Delsarte–Yudin bounds for 60 particles on the sphere S² with the flat-topped repulsion exp(−(r/1.5)⁴)

N = 60 classical particles lie on the unit sphere in ℝ³, and r is the chord between two. The energy E sums exp(−(r/1.5)⁴) over all 1770 pairs, and E₀ is its minimum. Particles may coincide.

Bounds, including those on the energy's second difference in N, are rounded outwards (lower ones down, upper ones up). Gaps and the slack on the trial come from the printed bounds.

Write exp(−(r/1.5)⁴) as f(t), with t = x·y = 1 − r²/2. The zonal polynomials of S² are P₁ = t, P₂ = (3t² − 1)/2, P₃ = (5t³ − 3t)/2, P₄ = (35t⁴ − 30t² + 3)/8, P₅ = (63t⁵ − 70t³ + 15t)/8, … By the addition theorem, each structure factor S_k = 1 + (1/30) Σ_pairs P_k(t) is a sum of squares. For h = Σ c_k P_k,
E = 1800 c₀ − 30 h(1) + Σ_pairs (f − h) + 30 Σ_(k≥1) c_k S_k,
so E₀ ≥ 1800 c₀ − 30 h(1) if h ≤ f and c₁, c₂, … ≥ 0. Numerically f = 0.493 + 0.569 P₁ + 0.0544 P₂ − 0.0940 P₃ − 0.0284 P₄ + 0.00405 P₅ + 0.00281 P₆ + … The negative P₃ term rules out h = f.

Linear programs find h, and interval arithmetic proves h ≤ f. The dual optimum (uncertified) gives a particle w partners at each contact point t, and its first negative S_k shows the least degree worth trying next.
degree | t (w) with w ≥ 0.01 | f(t) | lower bound | next S_k ≤ −0.002 (k ≤ 30) | seconds
1 | −0.261 (47.6), 1 (11.4) | 0.285, 1 | 748.92 | S₂ = −6.5 | <0.01
2 | −0.333 (45), 1 (14) | 0.246, 1 | 751.35686 | – | 0.02

The best of 300 descents puts the particles on 4 sites, to within r = 0.02: 4 sites holding 15. Pairs of sites lie at t = −1/3 (×6). Its S_k start 0, 0, 33, 16, 0, 24. Its verified energy gives 751.35686 ≤ E₀ ≤ 751.35687. Random positions average 871.8, so the correlation energy (the amount that the upper bound saves) is 120.4. Relative to the correlation energy, the gap is 2.0% at degree 1 and under 0.0001% at 2.

A short certificate is exactly
h = 0.43408 + 0.5415 P₁ + 0.0244 P₂,
with h ≤ f proved on 10 subintervals. It has h(1) = 0.99998 against f(1) = 1, so E₀ ≥ 751.3446. Its slack on the trial is 0.0123. From unrounded values, the S_k supply under 0.1% of that. The table shares out the rest, assigning the trial's pairs to the nearest local minimum of f − h.
t | P₁, P₂ | f | h | pairs | share of slack
−0.333 | −0.333, −0.334 | 0.24562 | 0.24562 | 1350 | 31.5%
1 | 1, 1 | 1.00000 | 0.99998 | 420 | 68.5%

The same h gives E₀ ≥ 0.21704N² − 0.49999N for every N.
N | lower | trial's sites × occupancy | upper
58 | 701.123 | 2×15 + 2×14 | 701.331
59 | 726.016 | 3×15 + 1×14 | 726.173
60 | 751.3446 | 4×15 | 751.35687
61 | 777.106 | 1×16 + 3×15 | 777.270
62 | 803.302 | 2×16 + 2×15 | 803.512
With the best bounds for 60, this puts E₀(61) − 2E₀(60) + E₀(59) between 0.40 and 0.73.

Must particles come close? If all pairs have r ≥ r₀, h ≤ f is only needed there, and degree 30 gives E ≥ 751.4414 for r₀ = 0.02. That exceeds the upper bound, so every ground state has a pair with r < 0.02.